Density-matrix bounds for BiH₂⁻ as H1–Bi–H2 bends, (8e, 6o)

The model geometry is C2v, with these bond lengths in Å: each Bi–H 1.82. Angle: H1–Bi–H2 90°. From there the angle H1–Bi–H2 is set to θ = 75°, 90°, 105°, 120°, 135°, 150°, 165° and 180°. At each point H is the Coulomb Hamiltonian of 8 electrons in the 6 natural orbitals of a ¹A₁ CASSCF/def2-SVP (core potential on Bi) solution, with 9 inner orbitals (4 a₁, 1 a₂, 2 b₁, 2 b₂) kept full. This finite model is defined by its integrals in double precision, and its lower bounds say nothing about the continuum.

Orbitals at 90° (C2v labels; main atomic weights):
1 (b₁): Bi 6pπ
2 (a₁): Bi 6s
3 (a₁): σ(Bi–H); Bi 6p 52%, H 1s 46%
4 (b₂): σ(Bi–H); H 1s 59%, Bi 6p 40%
5 (b₂): σ*(Bi–H); Bi 6p 58%, H 1s 41%
6 (a₁): σ*(Bi–H); H 1s 44%, Bi 6p 44%

E(θ) is H's lowest singlet eigenvalue, in millihartree (mEh) from −214.688 hartree. The correlation energy will mean its depth below the restricted Hartree–Fock solution of H that is reached from Φ, the closed-shell determinant of these orbitals with most weight in that state. How do the lower bounds hold up along this path, and do MP2 or coupled cluster fall below them?

Energy bounds are rounded outwards (lower ones down, upper ones up), and MP2, CCSD and CCSD(T) energies towards E. The bounds' gaps, and the percentages that follow, come from the printed numbers.

⟨H⟩ is linear in the one- and two-electron density matrices (the moments), so its minimum under conditions that every state obeys is a lower bound, here certified in interval arithmetic. The minimizing moments are called the optimum. With annihilators a, occupations n = a†a and their total N, ⟨B†B⟩ ≥ 0 for any linear combination B of monomials aa (D), a†a† (Q) or a†a (G). For aaa (T1) or a†aa (T2), the three-electron terms cancel in ⟨B†B + BB†⟩ ≥ 0. The moments are spin-invariant, and obey the sum rules ⟨X(N − 8)⟩ = ⟨XS_z⟩ = 0 for X = 1 or a†a.

Full CI gives the trial state Ψ (¹A₁), which is numerically exact, so the gaps below are the lower bounds' own slack.
θ | natural occupations | weight of Φ | correlation energy | E ≤
75° | 2.00 2.00 1.96 1.95 0.05 0.04 | 0.96 | 39.9 | −33.402
90° | 2.00 2.00 1.96 1.96 0.04 0.04 | 0.96 | 38.4 | −38.458
105° | 2.00 2.00 1.96 1.96 0.05 0.04 | 0.96 | 38.6 | −34.529
120° | 2.00 2.00 1.96 1.95 0.05 0.04 | 0.95 | 40.2 | −22.404
135° | 2.00 2.00 1.95 1.94 0.07 0.04 | 0.95 | 43.1 | −2.752
150° | 2.00 2.00 1.95 1.92 0.09 0.04 | 0.93 | 47.4 | 23.732
165° | 2.00 2.00 1.94 1.85 0.17 0.05 | 0.89 | 54.5 | 55.685
180° | 2.00 2.00 1.94 1.01 0.99 0.06 | 0.48 | 84.3 | 80.346

Lower bounds, with each gap as a share of the correlation energy:
θ | DQ | DQG | DQG+T1 | DQG+T1+T2
75° | −49.38 (40%) | −34.346 (2.4%) | −33.815 (1.0%) | −33.406 (0.010%)
90° | −51.10 (33%) | −39.188 (1.9%) | −38.790 (0.86%) | −38.461 (0.0078%)
105° | −51.91 (45%) | −35.355 (2.1%) | −34.982 (1.2%) | −34.532 (0.0078%)
120° | −43.0 (51%) | −23.391 (2.5%) | −22.946 (1.3%) | −22.407 (0.0075%)
135° | −25.5 (53%) | −3.952 (2.8%) | −3.390 (1.5%) | −2.756 (0.0093%)
150° | −0.2 (50%) | 22.291 (3.0%) | 22.988 (1.6%) | 23.724 (0.017%)
165° | 31.9 (44%) | 53.969 (3.1%) | 54.816 (1.6%) | 55.669 (0.029%)
180° | 62.57 (21%) | 79.161 (1.4%) | 79.593 (0.89%) | 80.327 (0.023%)
mean seconds | 0.04 | 0.07 | 0.1 | 0.4

Next is the DQG optimum, uncertified. An eigenvalue is the least value of a condition's mean square over B with coefficients of norm 1 (– if above −10⁻⁵).
θ | DQG gap | largest difference from Ψ's occupations | T1 eigenvalue | T2 eigenvalue | gap closed by T1
75° | 0.944 | 0.0030 | −0.0015 | −0.0034 | 56%
90° | 0.730 | 0.0023 | −0.0013 | −0.0026 | 55%
105° | 0.826 | 0.0013 | −0.0011 | −0.0022 | 45%
120° | 0.987 | 0.0019 | −0.0010 | −0.0023 | 45%
135° | 1.200 | 0.0032 | −0.0013 | −0.0027 | 47%
150° | 1.441 | 0.0045 | −0.0018 | −0.0036 | 48%
165° | 1.716 | 0.0053 | −0.0026 | −0.0051 | 49%
180° | 1.185 | 0.0068 | −0.0014 | −0.0023 | 36%

At 90°, Ψ has the leading weights |222200⟩ 0.959, |221111⟩ 0.018, |222020⟩ 0.0071 (digits are occupations of that point's natural orbitals, in order). The DQG optimum violates T2, for example on orbitals 3, 4 [σ(Bi–H)] and 5, 6 [σ*(Bi–H)]. Take B₁ = a†₅↓a₆↑a₄↓ and B₂ = a†₆↓a₆↑a₃↓ (braces are anticommutators).
rounded mean of | Ψ | DQG
{B₁†, B₁} = n₄↓(1−n₅↓)n₆↑ + (1−n₄↓)n₅↓(1−n₆↑) = n₅↓ − n₄↓n₅↓ + n₄↓n₆↑ − n₅↓n₆↑ | 0.0126 | 0.0140
{B₂†, B₂} = n₃↓n₆↑(1−n₆↓) + (1−n₃↓)(1−n₆↑)n₆↓ | 0.0086 | 0.0055
{B₁†, B₂} = −[n₆↑ + (1−n₆↑)]a†₄↓a†₆↓a₅↓a₃↓ = −a†₄↓a†₆↓a₅↓a₃↓ | −0.0101 | −0.0100
In the last column the cross term's size exceeds the Cauchy–Schwarz limit √(0.0140×0.0055) = 0.0088. For B = B₁ + 2B₂, ⟨B†B + BB†⟩ = 0.0140 + 4×0.0055 − 4×0.0100 = −0.0040, against 0.0066 in Ψ. Alone, this 2×2 block gives E ≥ −39.123, closing 8.9% of the gap.

That optimum also violates T1, for example on orbitals 3, 4 [σ(Bi–H)] and 6 [σ*(Bi–H)]. Take B₁ = a₆↑a₄↓a₄↑ and B₂ = a₆↑a₃↓a₃↑.
rounded mean of | Ψ | DQG
{B₁†, B₁} = n₄↑n₄↓n₆↑ + (1−n₄↑)(1−n₄↓)(1−n₆↑) = 1 − n₄↑ − n₄↓ − n₆↑ + n₄↑n₄↓ + n₄↑n₆↑ + n₄↓n₆↑ | 0.0125 | 0.0142
{B₂†, B₂} = n₃↑n₃↓n₆↑ + (1−n₃↑)(1−n₃↓)(1−n₆↑) | 0.0093 | 0.0060
{B₁†, B₂} = [n₆↑ + (1−n₆↑)]a†₄↑a†₄↓a₃↓a₃↑ = a†₄↑a†₄↓a₃↓a₃↑ | 0.0103 | 0.0101
In the last column the cross term's size exceeds the Cauchy–Schwarz limit √(0.0142×0.0060) = 0.0092. For B = 2B₁ − 3B₂, ⟨B†B + BB†⟩ = 4×0.0142 + 9×0.0060 − 12×0.0101 = −0.0104, against 0.0101 in Ψ. Alone, this 2×2 block gives E ≥ −39.141, closing 6.4% of the gap.

At 165°, where the DQG gap is largest in mEh, Ψ has the leading weights |222200⟩ 0.895, |222020⟩ 0.054, |221111⟩ 0.031. The DQG optimum violates T2, for example on orbitals 3 [σ(Bi–H)], 4 [nonbonding] and 6 [σ*(Bi–H)]. Take B₁ = a†₃↓a₆↑a₄↑ and B₂ = a†₄↓a₆↑a₃↑.
rounded mean of | Ψ | DQG
{B₁†, B₁} = (1−n₃↓)n₄↑n₆↑ + n₃↓(1−n₄↑)(1−n₆↑) = n₃↓ − n₃↓n₄↑ − n₃↓n₆↑ + n₄↑n₆↑ | 0.0575 | 0.0606
{B₂†, B₂} = n₃↑(1−n₄↓)n₆↑ + (1−n₃↑)n₄↓(1−n₆↑) | 0.0126 | 0.0096
{B₁†, B₂} = −[n₆↑ + (1−n₆↑)]a†₄↑a†₄↓a₃↓a₃↑ = −a†₄↑a†₄↓a₃↓a₃↑ | −0.0264 | −0.0263
In the last column the cross term's size exceeds the Cauchy–Schwarz limit √(0.0606×0.0096) = 0.0241. For B = B₁ + 2B₂, ⟨B†B + BB†⟩ = 0.0606 + 4×0.0096 − 4×0.0263 = −0.0062, against 0.0023 in Ψ. Alone, this 2×2 block gives E ≥ 54.071, closing 5.9% of the gap.

That optimum also violates T1, for example on orbitals 3 [σ(Bi–H)], 4 [nonbonding] and 6 [σ*(Bi–H)]. Take B₁ = a₆↑a₄↓a₄↑ and B₂ = a₆↑a₃↓a₃↑.
rounded mean of | Ψ | DQG
{B₁†, B₁} = n₄↑n₄↓n₆↑ + (1−n₄↑)(1−n₄↓)(1−n₆↑) = 1 − n₄↑ − n₄↓ − n₆↑ + n₄↑n₄↓ + n₄↑n₆↑ + n₄↓n₆↑ | 0.0582 | 0.0613
{B₂†, B₂} = n₃↑n₃↓n₆↑ + (1−n₃↑)(1−n₃↓)(1−n₆↑) | 0.0129 | 0.0097
{B₁†, B₂} = [n₆↑ + (1−n₆↑)]a†₄↑a†₄↓a₃↓a₃↑ = a†₄↑a†₄↓a₃↓a₃↑ | 0.0264 | 0.0263
In the last column the cross term's size exceeds the Cauchy–Schwarz limit √(0.0613×0.0097) = 0.0244. For B = B₁ − 2B₂, ⟨B†B + BB†⟩ = 0.0613 + 4×0.0097 − 4×0.0263 = −0.0051, against 0.0042 in Ψ. Alone, this 2×2 block gives E ≥ 54.026, closing 3.3% of the gap.

At 180°, Ψ has the leading weights |222200⟩ 0.479, |222020⟩ 0.469, |221111⟩ 0.043. The DQG optimum violates T1, for example on orbitals 2 [mainly s], 3 [σ(Bi–H)] and 6 [σ*(Bi–H)]. Take B₁ = a₃↑a₂↓a₂↑ and B₂ = a₆↓a₆↑a₃↑.
rounded mean of | Ψ | DQG
{B₁†, B₁} = n₂↑n₂↓n₃↑ + (1−n₂↑)(1−n₂↓)(1−n₃↑) = 1 − n₂↑ − n₂↓ − n₃↑ + n₂↑n₂↓ + n₂↑n₃↑ + n₂↓n₃↑ | 0.9716 | 0.9726
{B₂†, B₂} = n₃↑n₆↑n₆↓ + (1−n₃↑)(1−n₆↑)(1−n₆↓) | 0.0005 | 0.0001
{B₁†, B₂} = [n₃↑ + (1−n₃↑)]a†₂↑a†₂↓a₆↓a₆↑ = a†₂↑a†₂↓a₆↓a₆↑ | −0.0156 | −0.0265
In the last column the cross term's size exceeds the Cauchy–Schwarz limit √(0.9726×0.0001) = 0.0099. For B = B₁ + 24B₂, ⟨B†B + BB†⟩ = 0.9726 + 576×0.0001 − 48×0.0265 = −0.2418, against 0.5108 in Ψ. Alone, this 2×2 block, the better of two tried, gives E ≥ 79.203, closing 3.5% of the gap.

MP2, CCSD (iterated from the CISD amplitudes) and CCSD(T) are floating-point values for the same H, on the restricted Hartree–Fock solution that Φ relaxes to. A value below a lower bound is marked with the first rung that shows it. A ? means that the printed bounds do not decide. Unmarked values lie above E.
θ | HOMO–LUMO gap (hartree) | MP2 | CCSD | CCSD(T)
75° | 0.52 | −18.9 | −33.379 | −33.400
90° | 0.55 | −24.6 | −38.417 | −38.448
105° | 0.57 | −20.6 | −34.454 | −34.509
120° | 0.50 | −7.7 | −22.290 | −22.375
135° | 0.44 | 13.4 | −2.592 | −2.713
150° | 0.37 | 42.5 | 23.94 | 23.776
165° | 0.30 | 79.7 | 55.880 | 55.682 ?
180° | 0.21 | 133.1 | 78.83 < DQG | 78.0 < DQG
CCSD is below this H's exact energy at 180°, by at least 80.327 − 78.83 = 1.497 mEh (1.8% of the correlation energy). CCSD(T) is below this H's exact energy at 180°, by at least 80.327 − 78.0 = 2.327 mEh (2.8% of the correlation energy).

One point's lower bound and another's upper bound enclose E(180°) − E(90°), which the trial energies put at 118.804.
conditions | at least | at most | width over that
DQG | 79.161 − (−38.458) = 117.619 | 80.346 − (−39.188) = 119.534 | 1.6%
DQG+T1 | 79.593 − (−38.458) = 118.051 | 80.346 − (−38.790) = 119.136 | 0.91%
DQG+T1+T2 | 80.327 − (−38.458) = 118.785 | 80.346 − (−38.461) = 118.807 | 0.019%
DQG proves that 90° is the lowest of these points in this orbital space, whereas DQ cannot rule out 75°, 105° or 120°.